The order of the low levels of BeLiHe⁷⁺ (line with spacings R and 2R, R = 0.8 bohr)

Two electrons move in the continuum around fixed nuclei: Be, He and Li lie on a line in that order, with spacings R and 2R, where R = 0.8. In atomic units Ĥ = h₁ + h₂ + 1/r₁₂, with h = −∇²/2 − 4/r_Be − 2/r_He − 3/r_Li. Energies omit the nuclear repulsion, 8/0.8 + 6/1.6 + 12/2.4 = 18.75. The point group is C∞v, of whose rotations about the z axis only multiples of 45° are used to sort the states. Levels are numbered 1¹Σ⁺, 2¹Σ⁺, … in each sector. How much of their order can be proved?

Bounds are rounded outwards (lower ones down, upper ones up). Gaps come from the printed numbers.

The states of h below −2.63 are counted by the eigenvalues above 1 of its Birman–Schwinger kernel. Expanding that in 1518 Sturmians, with a bound on the rest, shows that eigenvalue number 18 is at most 0.965, so there are only 17: 7×σ + 4×π + δ. Gaussian orbitals |i⟩ approximate those, and 3×σ + 2×π more allow for correlation. Bounds on their residuals prove h ≥ Σ eᵢ|i⟩⟨i| − 2.63(1 − P), where P projects on all 24. These are the main ones used below, with their radius about the centre of charge, their mean inverse distance from each kind of centre (which shows where they sit) and their e:

orbital | √⟨r²⟩ | ⟨1/r_Be⟩ | ⟨1/r_He⟩ | ⟨1/r_Li⟩ | e
1σ | 1.00 | 3.87 | 1.42 | 0.43 | −11.904
2σ | 1.20 | 0.82 | 1.31 | 1.96 | −7.661
3σ | 1.14 | 1.11 | 1.74 | 1.66 | −7.111
1π | 1.24 | 1.13 | 1.07 | 0.48 | −5.162
4σ | 1.7 | 1.04 | 0.86 | 0.48 | −4.443
2π | 1.6 | 0.64 | 0.70 | 0.78 | −3.870
5σ | 1.4 | 0.91 | 0.93 | 0.97 | −3.791

Without repulsion a configuration has its bare energy, the sum of its e. A state with an electron outside P is only known to lie above −11.904 − 2.63 = −14.534, a ceiling on every bound from these orbitals. Bazley's projection restores part of the repulsion: by Cauchy–Schwarz, 1/r₁₂ is at least the operator that is (Q r₁₂ Q)⁻¹ on a set Q of configurations and 0 elsewhere, so that replacement lowers every level. Here Q holds all 576 products, and the true Ĥ in the same space gives upper bounds (16 s). Each gap is relative to the level's distance below the one-electron ion at −11.894.

level | leading configuration (uncertified) | its bare energy | lower | upper | gap
1¹Σ⁺ | (1σ)² 97% | −11.904 − 11.904 = −23.808 | −21.755 | −21.518 | 2.5%
1³Σ⁺ | 1σ 2σ 87% | −11.904 − 7.661 = −19.565 | −19.001 | −18.983 | 0.25%
2¹Σ⁺ | 1σ 2σ 80% | −11.904 − 7.661 = −19.565 | −18.978 | −18.955 | 0.33%
2³Σ⁺ | 1σ 3σ 87% | −11.904 − 7.111 = −19.015 | −18.099 | −18.050 | 0.80%
3¹Σ⁺ | 1σ 3σ 78% | −11.904 − 7.111 = −19.015 | −17.827 | −17.661 | 2.9%
1³Π | 1σ 1π 96% | −11.904 − 5.162 = −17.066 | −16.133 | −16.098 | 0.83%
1¹Π | 1σ 1π 91% | −11.904 − 5.162 = −17.066 | −16.047 | −15.986 | 1.5%
3³Σ⁺ | 1σ 4σ 97% | −11.904 − 4.443 = −16.347 | −15.553 | −15.504 | 1.4%
4¹Σ⁺ | 1σ 4σ 93% | −11.904 − 4.443 = −16.347 | −15.477 | −15.384 | 2.7%
2³Π | 1σ 2π 94% | −11.904 − 3.870 = −15.774 | −15.193 | −15.159 | 1.0%
2¹Π | 1σ 2π 89% | −11.904 − 3.870 = −15.774 | −15.160 | −15.107 | 1.6%
4³Σ⁺ | 1σ 5σ 97% | −11.904 − 3.791 = −15.695 | −15.020 | −14.953 | 2.2%

The same calculation puts every other level at −14.946 or above, so exactly 4·1 + 2·2 + 4·3 + 2·6 = 32 states lie lower, counting each level's spin and spatial degeneracy. The proved order is 1¹Σ⁺ < 1³Σ⁺ < 2¹Σ⁺ < 2³Σ⁺ < 3¹Σ⁺ < 1³Π < 1¹Π < 3³Σ⁺ < 4¹Σ⁺ < {2³Π, 2¹Π} < 4³Σ⁺, with overlapping enclosures in braces.

Separate Temple–Lehmann bounds with correlated Gaussians narrow 1¹Σ⁺ to [−21.5326604, −21.5326283], 1³Σ⁺ to [−18.984468, −18.984106], 2¹Σ⁺ to [−18.95713, −18.95689], 3¹Σ⁺ to [−17.67809, −17.67758] and 1³Π to [−16.10442, −16.10240].

Where one configuration makes up at least half of both a triplet and a singlet of the same symmetry, the best of these enclosures test Hund's rule. The means are those of the pure configuration in each spin:

configuration | levels | ⟨r₁₂⟩ | ⟨1/r₁₂⟩ | singlet − triplet | lower level
1σ 2σ | 1³Σ⁺, 2¹Σ⁺ | 1.81, 1.76 | 0.688, 0.849 | [0.026976, 0.027578] | triplet
1σ 3σ | 2³Σ⁺, 3¹Σ⁺ | 1.57, 1.48 | 0.856, 1.15 | [0.37191, 0.42142] | triplet
1σ 1π | 1³Π, 1¹Π | 1.18, 1.09 | 1.01, 1.20 | [0.05540, 0.11842] | triplet
1σ 4σ | 3³Σ⁺, 4¹Σ⁺ | 1.40, 1.36 | 0.861, 1.03 | [0.027, 0.169] | triplet
1σ 2π | 2³Π, 2¹Π | 2.00, 1.98 | 0.615, 0.660 | [−0.001, 0.086] | undecided